Moment bounds for two spin-1 ions joined by two ligands at 95°

The cluster has eight orbitals and 12 electrons, with model parameters in eV:
- ions A and B: orbitals d₁ and d₂ at ε = −4.8; U = 4, J = 0.6
- ligands L and M: orbitals x and y at ε = −8; U = 4, J = 0.8
Each atom has Σ εᵢnᵢ + U Σ nᵢ↑nᵢ↓, plus Kanamori's (U − 5J/2)nᵢnⱼ − 2J Sᵢ·Sⱼ + J(c†ᵢ↑c†ᵢ↓cⱼ↓cⱼ↑ + h.c.) for each pair of its orbitals. The hopping −t Σσ (c†ᵢσ cⱼσ + h.c.) has t = 0.59 for A(d₁)–L(x) and A(d₁)–M(x); t = −0.59 for B(d₁)–L(x) and B(d₁)–M(x); t = 0.54 for A(d₁)–L(y), B(d₁)–L(y), A(d₁)–M(y) and B(d₁)–M(y).

E(S) is this finite model's lowest energy with total spin S, measured from −46.8 eV, the rounded minimum without hopping. Do high-degree operators on single atoms or bilinears between atoms give the better lower bound?

Bounds are rounded outwards (lower ones down, upper ones up). Gaps and percentages come from the printed numbers, and those marked ≤ are rounded up.

Writing n(s) for n electrons with spin s, the interacting atoms have these lowest energies at and near their fillings:
- A and B: 1(1/2) at −4.8; 2(0) at −6.2; 2(1) at −7.4; 3(1/2) at −5.4
- L and M: 2(0) at −12.8; 2(1) at −14.4; 3(1/2) at −16; 4(0) at −16

Without hopping, a lowest state has 2(1) on A, 4(0) on L, 4(0) on M and 2(1) on B, at −7.4 − 16 − 16 − 7.4. With it, numerical eigenvectors give E(0) ≤ −0.99614, E(1) ≤ −0.99795 and E(2) ≤ −1.00152. For certified lower bounds we minimize ⟨H⟩ over symmetric moments that make ⟨X†Y⟩ positive semidefinite for X and Y in one list for the whole cluster, in a state annihilated by Σnᵢ − 12, by the total Sᶻ − S and S⁺, and by operators that lead to an impossible sector. The list always has 1, c, c† and the bilinears within each atom.

One route adds the bilinears between atoms, which gives the D, Q and G conditions. The other makes each interacting atom's density matrix positive, and adds the spin-½ parts of its cubic operators c†cc and quintic ones c†c†ccc, with adjoints, in which just one orbital, a hopping one, appears an odd number of times. For example, with A's orbitals numbered in order, the commutator of c₁↑ with that atom's energy is −4.8c₁↑ + 4n₁↓c₁↑ + 2.2n₂↑c₁↑ + 2.8n₂↓c₁↑ − 0.6S⁻₂c₁↓ + 0.6c†₁↓c₂↓c₂↑. Spin dressing adds Sᶻc↑ + S⁻c↓, with an ion's spin and another atom's hopping electron.

constraints | moments for each S | seconds | E(0) ≥ | E(1) ≥ | E(2) ≥ | gap/|E(1)|
atomic density matrices | 111, 225, 225 | 0.3 | −1.336 | −1.331 | −1.0187 | 33%
those + cubic | 283, 569, 569 | 1.7 | −1.154 | −1.112 | −1.00198 | 11%
those + cubic + quintic | 679, 1361, 1361 | 13 | −1.125 | −1.0969 | −1.00198 | 9.9%
DQG | 289, 696, 696 | 2.9 | −0.9995 | −0.99823 | −1.00153 | 0.028%
DQG + atomic density matrices | 299, 713, 713 | 7.2 | −0.9995 | −0.99823 | −1.00153 | 0.028%
both routes | 811, 1737, 1737 | 41 | −0.9994 | −0.99816 | −1.00153 | 0.021%
both + spin dressing | 998, 2137, 2137 | 70 | −0.9973 | −0.99816 | −1.00153 | 0.021%

For the triplet, which hopping takes down to −0.998 eV, DQG ends within 0.28 meV, while the atomic route leaves 98.95 meV. The trial states put the triplet 3.57 meV above the quintet, and the table proves at least 3.36 meV. These are some uncertified optimal moments for S = 1, each rounded on its own, where a hop is Σσ (c†c + h.c.).

mean of | first row | with cubic | DQG | last row | trial state, symmetrized
electrons in A(d₁) | 1.000 | 1.108 | 1.158 | 1.158 | 1.158
electrons in A(d₂) | 1.331 | 1.105 | 1.000 | 1.000 | 1.000
electrons in L(x) | 1.751 | 1.880 | 1.912 | 1.913 | 1.913
electrons in L(y) | 1.917 | 1.908 | 1.929 | 1.929 | 1.929
electrons in B(d₁) | 1.000 | 1.108 | 1.158 | 1.158 | 1.158
electrons in B(d₂) | 1.331 | 1.105 | 1.000 | 1.000 | 1.000
spin squared on A | 1.586 | 1.732 | 1.802 | 1.802 | 1.802
spin squared on B | 1.586 | 1.732 | 1.802 | 1.802 | 1.802
hop A(d₁)–L(x) | 0.853 | 0.474 | 0.387 | 0.387 | 0.387
hop A(d₁)–L(y) | 0.298 | 0.393 | 0.340 | 0.340 | 0.339
hop L(x)–B(d₁) | −0.853 | −0.474 | −0.387 | −0.387 | −0.387
hop L(y)–B(d₁) | 0.298 | 0.393 | 0.340 | 0.340 | 0.339
spin product of A and B | −0.518 | −0.677 | −0.850 | −0.850 | −0.850

Scaling every hopping changes the comparison as follows.

S | factor | E(S) ≤ | with cubic | gap | DQG | gap
0 | 0.25 | −0.078146 | −0.0795 | 1.7% | −0.078175 | 0.037%
0 | 0.5 | −0.29438 | −0.3118 | 5.9% | −0.29477 | 0.13%
0 | 2 | −3.4816 | −3.777 | 8.5% | −3.5079 | 0.76%
0 | 4 | −11.7330 | −11.873 | 1.2% | −11.7447 | 0.10%
1 | 0.25 | −0.078168 | −0.07912 | 1.2% | −0.078170 | ≤0.01%
1 | 0.5 | −0.29463 | −0.3071 | 4.2% | −0.29466 | ≤0.02%
1 | 2 | −3.2300 | −3.555 | 10% | −3.2452 | 0.47%
1 | 4 | −9.5151 | −9.748 | 2.4% | −9.5259 | 0.11%
2 | 0.25 | −0.078211 | −0.078213 | ≤0.01% | −0.078212 | ≤0.01%
2 | 0.5 | −0.29514 | −0.29519 | 0.017% | −0.29516 | ≤0.01%
2 | 2 | −2.88563 | −2.8874 | 0.061% | −2.88564 | ≤0.01%
2 | 4 | −7.15029 | −7.1528 | 0.035% | −7.15030 | ≤0.01%